Casimir inequalities for the spin-(2, ½, 1) Heisenberg diamond chain with bonds between its nodes

Each cell n ∈ ℤ has spins aₙ, bₙ and cₙ of lengths 2, ½ and 1 (ħ = 1), and

H = Σₙ [2 (aₙ·bₙ + aₙ·cₙ + bₙ·aₙ₊₁ + cₙ·aₙ₊₁) + bₙ·cₙ + 4 aₙ·aₙ₊₁].

Bound the ground-state energy per cell, e, in exact rationals by adding angular momenta.

Bounds and percentage ranges are rounded outwards (lower ends down, upper ends up), but a fraction's decimal after ≈ is rounded to the nearest. The gap and percentages come from the printed bounds.

Averaged over n, let x = ⟨aₙ·bₙ + bₙ·aₙ₊₁⟩/2, y = ⟨aₙ·cₙ + cₙ·aₙ₊₁⟩/2, z = ⟨bₙ·cₙ⟩ and u = ⟨aₙ·aₙ₊₁⟩, so that e = 4x + 4y + z + 4u. A block here is two groups of spins, with one coupling inside each and one between them. The pairs in a group of total length A add up to [A(A + 1) − Σs(s + 1)]/2, and groups of lengths A ≥ B have a scalar product in [−B(A + 1), AB]. A block's lowest level, averaged over its images under the lattice's symmetries, is a linear inequality on the means, and a linear program combines these.

Single bonds give x ≥ −3/2, y ≥ −3, z ≥ −1 and u ≥ −6, so e ≥ −6 − 12 − 1 − 24 = −43.

Blocks of three spins:
- (a₁ + b₁ + a₂)² ≥ 3/4 (spin ½ or more) puts its three pairs' sum at or above (3/4 − 2×6 − 3/4)/2, so 2x + u ≥ −6 (the last optimum had −9).
- (a₁ + c₁ + a₂)² ≥ 0 puts its three pairs' sum at or above (0 − 2×6 − 2)/2, so 2y + u ≥ −7 (was −12).
Then e = 2(2x + u) + 2(2y + u) + z ≥ −12 − 14 − 1 = −27. An optimal point is x = −1/2, y = −1, z = −1, u = −5.

Blocks of up to four spins:
- (a₁ + b₁ + c₁ + a₂)² ≥ 3/4 (spin ½ or more) puts its six pairs' sum at or above (3/4 − 2×6 − 3/4 − 2)/2, so 2x + 2y + z + u ≥ −7 (was −9).
- With a₁ + a₂ of length 0, 1, 2, 3 or 4, (a₁ + a₂)·(b₁ + c₁) + a₁·a₂ is at least −6, −15/2, −15/2, −6 or −7/2, so 2x + 2y + u ≥ −15/2 (was −8).
- a₂·(a₁ + a₃) ≥ −2×(4 + 1), so u ≥ −5.
Then e = (2x + 2y + z + u) + (2x + 2y + u) + 2u ≥ −7 − 15/2 − 10 = −49/2 = −24.5. An optimal point is x = −1/4, y = −1, z = 1/2, u = −5. Such blocks of five or six gain nothing in x, y, z and u alone.

Bring in the uncoupled p = ⟨aₙ·bₙ₊₁ + bₙ·aₙ₊₂⟩/2, q = ⟨aₙ·cₙ₊₁ + cₙ·aₙ₊₂⟩/2 and r = ⟨aₙ·aₙ₊₂⟩, which must cancel in the end:
- With a₁ + b₁ + c₁ + a₃ of length ½, 3/2, 5/2, 7/2, 9/2 or 11/2, 9 a₂·(a₁ + b₁ + c₁ + a₃) + 4 (a₁·b₁ + a₁·c₁ + a₁·a₃ + b₁·c₁ + b₁·a₃ + c₁·a₃) is at least −83/2, −125/2, −75, −79, −79 or −75, so 13x + 13y + 4z + 18u + 4p + 4q + 4r ≥ −79.
- With a₁ + b₁ + c₁ of length ½, 3/2, 5/2 or 7/2, −5 a₃·(a₁ + b₁ + c₁) + 4 (a₁·b₁ + a₁·c₁ + b₁·c₁) is at least −5 − 16 = −21, −15 − 10 = −25, −25 + 0 = −25 or −35 + 14 = −21, so 4x + 4y + 4z − 5p − 5q − 5r ≥ −25.
- b₁·c₁ ≤ ½×1, so z ≤ 1/2.
Then e = (20/99)(13x + 13y + 4z + 18u + 4p + 4q + 4r) + (16/99)(4x + 4y + 4z − 5p − 5q − 5r) + (4/11)(2x + 2y + u) − (5/11)z ≥ −1580/99 − 400/99 − 30/11 − 5/22 = −505/22 ≈ −22.9545. An optimal point is x = −39/88, y = −105/88, z = 1/2, u = −93/22, p = 25/88, q = 27/110, r = 1567/440.

Bring in the uncoupled t = ⟨bₙ·cₙ₊₁ + cₙ·bₙ₊₁⟩/2, which must cancel in the end:
- With a₁ + b₁ + c₂ + a₃ of length ½, 3/2, 5/2, 7/2, 9/2 or 11/2, 9 a₂·(a₁ + b₁ + c₂ + a₃) + 4 (a₁·b₁ + a₁·c₂ + a₁·a₃ + b₁·c₂ + b₁·a₃ + c₂·a₃) is at least −83/2, −125/2, −75, −79, −79 or −75, so 13x + 13y + 18u + 4p + 4q + 4r + 4t ≥ −79.
- With a₁ + b₁ and c₂ + a₃ of lengths (3/2, 1), (3/2, 2), (3/2, 3), (5/2, 1), (5/2, 2) or (5/2, 3), −20 (a₁ + b₁)·(c₂ + a₃) + 18 a₁·b₁ + 15 c₂·a₃ is at least −102, −102, −87, −77, −97 or −102, so 18x + 15y − 20p − 20q − 20r − 20t ≥ −102.
- With a₁ + b₁ and c₂ + a₃ of lengths (3/2, 1), (3/2, 2), (3/2, 3), (5/2, 1), (5/2, 2) or (5/2, 3), −30 (a₁ + b₁)·(c₂ + a₃) + 22 a₁·b₁ + 25 c₂·a₃ is at least −153, −148, −118, −128, −153 or −153, so 22x + 25y − 30p − 30q − 30r − 30t ≥ −153.
Then e = (4/11)(2x + 2y + z + u) + (35/396)(13x + 13y + 4z + 18u + 4p + 4q + 4r) + (7/99)(4x + 4y + 4z − 5p − 5q − 5r) + (5/44)(13x + 13y + 18u + 4p + 4q + 4r + 4t) + (1/110)(18x + 15y − 20p − 20q − 20r − 20t) + (1/110)(22x + 25y − 30p − 30q − 30r − 30t) ≥ −28/11 − 2765/396 − 175/99 − 395/44 − 51/55 − 153/110 = −497/22 ≈ −22.5909. An optimal point is x = −46/99, y = −92/99, z = 1/18, u = −845/198, p = 11/45, q = 184/99, r = 904/495, t = 1/18.

All two-group blocks of up to six among seven consecutive spins (ordered a₁, b₁, c₁, a₂, …), with 13 unknowns, give e ≥ −22.2945 from 9 inequalities, a separate certificate that is not printed. The uncoupled p, q, r and t were picked with hindsight, by trying subsets of the means in this program's certificate.

From above, take products of blocks in which two groups at full length are coupled to their least total spin. The projection theorem gives the moments, and a bond between blocks has their product. Periods of 1, 2 and 3 cells were searched.
- Single spins, repeated every two cells: point a₁, b₁, b₂ up and c₁, a₂, c₂ down. Then x = (2×1 − 2×1)/4 = 0, y = (2×2 − 2×2)/4 = 0, z = −1/2 and u = −4, so e ≤ −33/2 = −16.5.
- Pairs, repeated every two cells: couple c₁ with b₁ to total spin ½, pointing down, so that ⟨b₁·c₁⟩ = −1, ⟨cᶻ₁⟩ = −2/3 and ⟨bᶻ₁⟩ = 1/6; likewise c₂ with b₂, pointing up; point a₁ up and a₂ down. Then x = (2×1/3 − 2×1/3)/4 = 0, y = (2×4/3 − 2×4/3)/4 = 0, z = −1 and u = −4, so e ≤ −17.
- Up to four spins: nothing lower was found.

Numerically, locally translation-invariant density matrices on 7 spins certify e ≥ −21.223 (2 s for the best cluster tried), and a matrix-product state of bond dimension 32 certifies e ≤ −20.254 (8 s). The gap between the rational bounds −22.2945 (from all two-group blocks) and −17 is 5.29, about 26% of |e| ≈ 20.254. By the numerical bounds, the rational lower bound's own error is 20 to 39% of that gap.

The matrix-product state has x = 0.0389, y = −0.1561, z = −0.9999, u = −4.6964, p = −0.0343, q = 0.1368, r = 3.3847 and t = 0.0005 (uncertified). Its excess over −497/22, which includes its own error, is the sum of each inequality's slack times its multiplier:

inequality | slack | multiplier | product
2x + 2y + z + u ≥ −7 | 1.0693 | 4/11 | 0.3888
13x + 13y + 4z + 18u + 4p + 4q + 4r ≥ −79 | 2.8904 | 35/396 | 0.2555
4x + 4y + 4z − 5p − 5q − 5r ≥ −25 | 3.0956 | 7/99 | 0.2189
13x + 13y + 18u + 4p + 4q + 4r + 4t ≥ −79 | 6.8920 | 5/44 | 0.7832
18x + 15y − 20p − 20q − 20r − 20t ≥ −102 | 30.6047 | 1/110 | 0.2782
22x + 25y − 30p − 30q − 30r − 30t ≥ −153 | 45.3223 | 1/110 | 0.4120

These products, from the rounded means, add up to 2.3366.

With coupling J on the u bonds, e = 4x + 4y + z + Ju. Keep to coupled pairs. Other blocks then matter too, and give x ≥ −5/4, y ≥ −5/2, 12x + 2y + 6z + u ≥ −13, 3x + 3y + 5z ≥ −35/4, 8y + u ≥ −16, 12x + u ≥ −12, 6y + u ≥ −12 and 8x + 2y + 4z + u ≥ −10.

J | optimal x, y, z, u | e ≥
0 to 3/4 | −5/4, −5/2, 1/2, 4 | −29/2 + 4J
3/4 to 1 | −1, −2, 1/2, 0 | −23/2
1 to 2 | −3/4, −3/2, 1/2, −3 | −17/2 − 3J
2 to 8 | −1/2, −3/4, 1/2, −5 | −9/2 − 5J